Two electrons in an elliptic quantum dot

Two electrons in a trap with frequencies 1 and 3 have the relative Hamiltonian H = p² + ¼[x² + 9y²] + λ/r on ℝ², in oscillator units, with λ = 2. E₁ ≤ E₂ ≤ … are its singlet levels that are even in x and even in y.

Bounds, including ρ, are rounded outwards (lower ones down, upper ones up). Gaps come from the printed numbers.

At λ = 0, the levels (i + ½) + 3(j + ½), with i even and j even, begin with 2 at (0, 0), 4 at (2, 0), 6 at (4, 0), 8 at (0, 2), 8 at (6, 0) and 10 at (2, 2). The tangent 2/r ≥ 3/1.68 − r²/1.68³ takes 0.8436 off each squared trap frequency, leaving modes 0.3955 and 2.8559. So E₁ ≥ 3.411 from 1.7857 + 0.5 × 0.3955 + 0.5 × 2.8559 and E₂ ≥ 4.202 from 1.7857 + 2.5 × 0.3955 + 0.5 × 2.8559.

Trial functions are rᵏ cos lθ exp(−0.425r²), with θ the angle from the x axis and |l| ≤ k ≤ D, where the two lowest powers of l = 0 enter only as 1 + λr to keep ⟨H²⟩ finite. H sends rᵏ to (l² − k²)rᵏ⁻² + λrᵏ⁻¹ + (1.7k + 1.7)rᵏ + (1.5275 − 2 cos²θ)rᵏ⁺², and between l = 0, 2 and 4, cos²θ has diagonal 1/2, 1/2, 1/2 and couplings √(1/8) and 1/4.

Levels rise with λ, and if Eₙ₊₁ ≥ ρ, a state with mean η < ρ and variance σ² proves Eₙ ≥ η − σ²/(ρ − η). So start from E₆ ≥ 10, and raise λ while the Ritz value of E₅ (D = 28) stays under that.
λ | Ritz values just below η | η − σ²/(ρ − η) | from here on
2 | 4.10, 5.65, 7.29, 8.99 | 9.7392 − (3.6×10⁻⁷)/(10 − 9.7392) | E₅ ≥ 9.739
2 | 4.10, 5.65, 7.29 | 8.9893 − (4.3×10⁻⁷)/(9.739 − 8.9893) | E₄ ≥ 8.989

At λ = 2, take ρ = 8.989. On the lowest three Ritz vectors, each negative eigenvalue μ of H − ρ against (H − ρ)² gives one of Lehmann's lower bounds ρ + 1/μ, from E₃ down. E₁'s gap is relative to its Coulomb shift 2.10.
D | functions | E₃ | E₂ | E₁ | σ² for E₁ | gap | time
4 | 8 | [5.90, 8.81] | [4.09, 6.01] | [−18.15, 4.14] | 0.30 | 1061% | 9 ms
6 | 15 | [6.19, 7.78] | [5.06, 5.74] | [4.076, 4.104] | 0.068 | 1.3% | 10 ms
8 | 24 | [6.75, 7.43] | [5.585, 5.665] | [4.0951, 4.0979] | 0.011 | 0.13% | 10 ms
12 | 48 | [7.244, 7.297] | [5.6473, 5.6492] | [4.097049, 4.097089] | 0.00019 | 0.0019% | 20 ms
16 | 80 | [7.2890, 7.2907] | [5.648854, 5.648889] | [4.09708041, 4.09708089] | 2.3×10⁻⁶ | 2.3×10⁻⁵% | 40 ms
24 | 168 | [7.29056082, 7.29056139] | [5.648883932, 5.648883939] | [4.097080811, 4.097080812] | 2.2×10⁻¹⁰ | 4.8×10⁻⁸% | 0.13 s
For E₁ alone, ρ = 4.202 would have served too. E₁'s trial state has weights 0.6660, 0.2918, 0.0377, 0.0041, 0.0004 in l = 0, 2, 4, 6, 8, and under 0.0001 in each other l.